Stark shift of ethyl methyl sulfide at 40 kV/cm

Treat ethyl methyl sulfide (SMILES CCSC), with the dihedral C–C–S–C near 70°, as a rigid rotor with principal axes a, b and c, ignoring nuclear spin and any torsion or inversion (whose tunnelling can average away a component of a real dipole). Its calculated dipole (B3LYP/def2-SVPD) is 0.78 D along the a axis, 1.32 D along the b axis and 0.7 D along the c axis. With no angular momentum about the field, a state is a function of the field's direction n = (x, y, z) in the frame (a, b, c). In GHz, with its rounded rotational constants, a coupling of 0.5034 per D·kV/cm and L = −i n×∇ on the unit sphere,

H = 9.7 L_x² + 3.77 L_y² + 3.11 L_z² − 15.7x − 26.6y − 14.1z.

Bound its lowest eigenvalue E, and how well 40 kV/cm orients the dipole. All claims are about this model, not about experiment.

Bounds, including derived ones and any figure marked "at least", are rounded outwards (lower ones down, upper ones up), and the field term's minimum is rounded down. Gaps and percentages come from the printed bounds.

The field term alone gives E ≥ −33.9538. To use the kinetic energy, take Barta's bound E ≥ min Hψ/ψ with ψ = exp(k·n). The linear part of this local energy is (6.88k_x − 15.7)x + (12.81k_y − 26.6)y + (13.47k_z − 14.1)z, and the rest is −9.7(n×k)_x² − 3.77(n×k)_y² − 3.11(n×k)_z². Cancelling the linear part, with k ≈ (2.28, 2.08, 1.05), proves E ≥ −71.5, worse than before. The better choice k = (0.75, 0.94, 0.49) has

Hψ/ψ ≈ −10.54x − 14.559y − 7.5z − 3.653x² + 4.385xy + 2.771xz − 4.078y² + 8.936yz − 10.692z².

Add 12.99(x² + y² + z² − 1), which is zero, and complete the squares:

9.337(x + 0.2348y + 0.1484z − 0.5644)² + 8.397(y + 0.4933z − 0.7195)² + 0.04922(z + 0.26)² − 20.315.

Done in exact fractions, this gives E ≥ −20.32.

From above, k = (1, 1.24, 0.64) has |⟨n⟩| = coth 2|k| − 1/(2|k|) = 0.710836, with |k| = 1.71674, and energy (0.710836/1.71674)(3.44·1² + 6.405·1.24² + 6.735·0.64² − 15.7·1 − 26.6·1.24 − 14.1·0.64). Hence E ≤ −17.25.

For a convergent ladder, keep the spherical harmonics up to J, and within the rest replace the field term by its minimum, about −33.9538. That lowers H and leaves only shell J + 1 coupled; higher shells lie above 3.11(J + 2)(J + 3) − 33.9538. At J = 0 the coupled levels solve E = −15.7²/[3(−27.07 − E)] − 26.6²/[3(−21.14 − E)] − 14.1²/[3(−20.48 − E)], and the bound is the least of all these.

J | lower | Ritz (upper) | gap/|E| | time
0 | −35 | 0 | 201% | 7 ms
1 | −22.5 | −14.7 | 45% | 5 ms
2 | −17.69 | −17.20 | 2.8% | 6 ms
3 | −17.444 | −17.428 | 0.092% | 7 ms
4 | −17.43830 | −17.43801 | 0.0017% | 7 ms
5 | −17.438223 | −17.438219 | 2.3×10⁻⁵% | 8 ms
6 | −17.438222 | −17.438221 | 5.7×10⁻⁶% | 10 ms

So the exponentials miss E by 17% from below and 1.1% from above, and the ladder passes them at J = 2 and J = 3. Second-order perturbation theory, −(15.7²/6.88 + 26.6²/12.81 + 14.1²/13.47)/3 = −35.3, is too low by at least 17. Harmonic libration about the field, with quanta 14.86 and 23.89, gives half their sum less 33.9538, or −14.58, too high by at least 2.8. Taken alone, the dipole along a gives [−7.1310, −7.1309], the dipole along b gives [−11.677, −11.676] and the dipole along c gives [−4.0827, −4.0826]; their sum is too low by at least 5.4.

E is concave in the field, and its slope against the relative field is −√(15.7² + 26.6² + 14.1²)⟨cos⟩, for the angle between dipole and field. At 39.6 and 40.4 kV/cm it is at least −17.19733 and −17.67963, against at most −17.43822 midway. So (−17.19733 + 17.43822)/0.01 ≤ √(15.7² + 26.6² + 14.1²)⟨cos⟩ ≤ (−17.43822 + 17.67963)/0.01, and for ethyl methyl sulfide ⟨cos⟩ lies in [0.7094, 0.7110]. The last Ritz state has ⟨n⟩ = (0.414, 0.521, 0.267), uncertified, for a dipole along (0.462, 0.783, 0.415). The next eigenvalue of this H, 6.88 above E without a field, lies in [−2.559553, −2.559552] by the last row's matrices, which is 14.8786 to 14.8787 above it.

Gaps and ratios use the printed bounds unless stated. Intermediate decimals and uncertified values are each rounded from full precision. The comparisons with E use the table's best bounds, which are tighter than the worked exponentials'.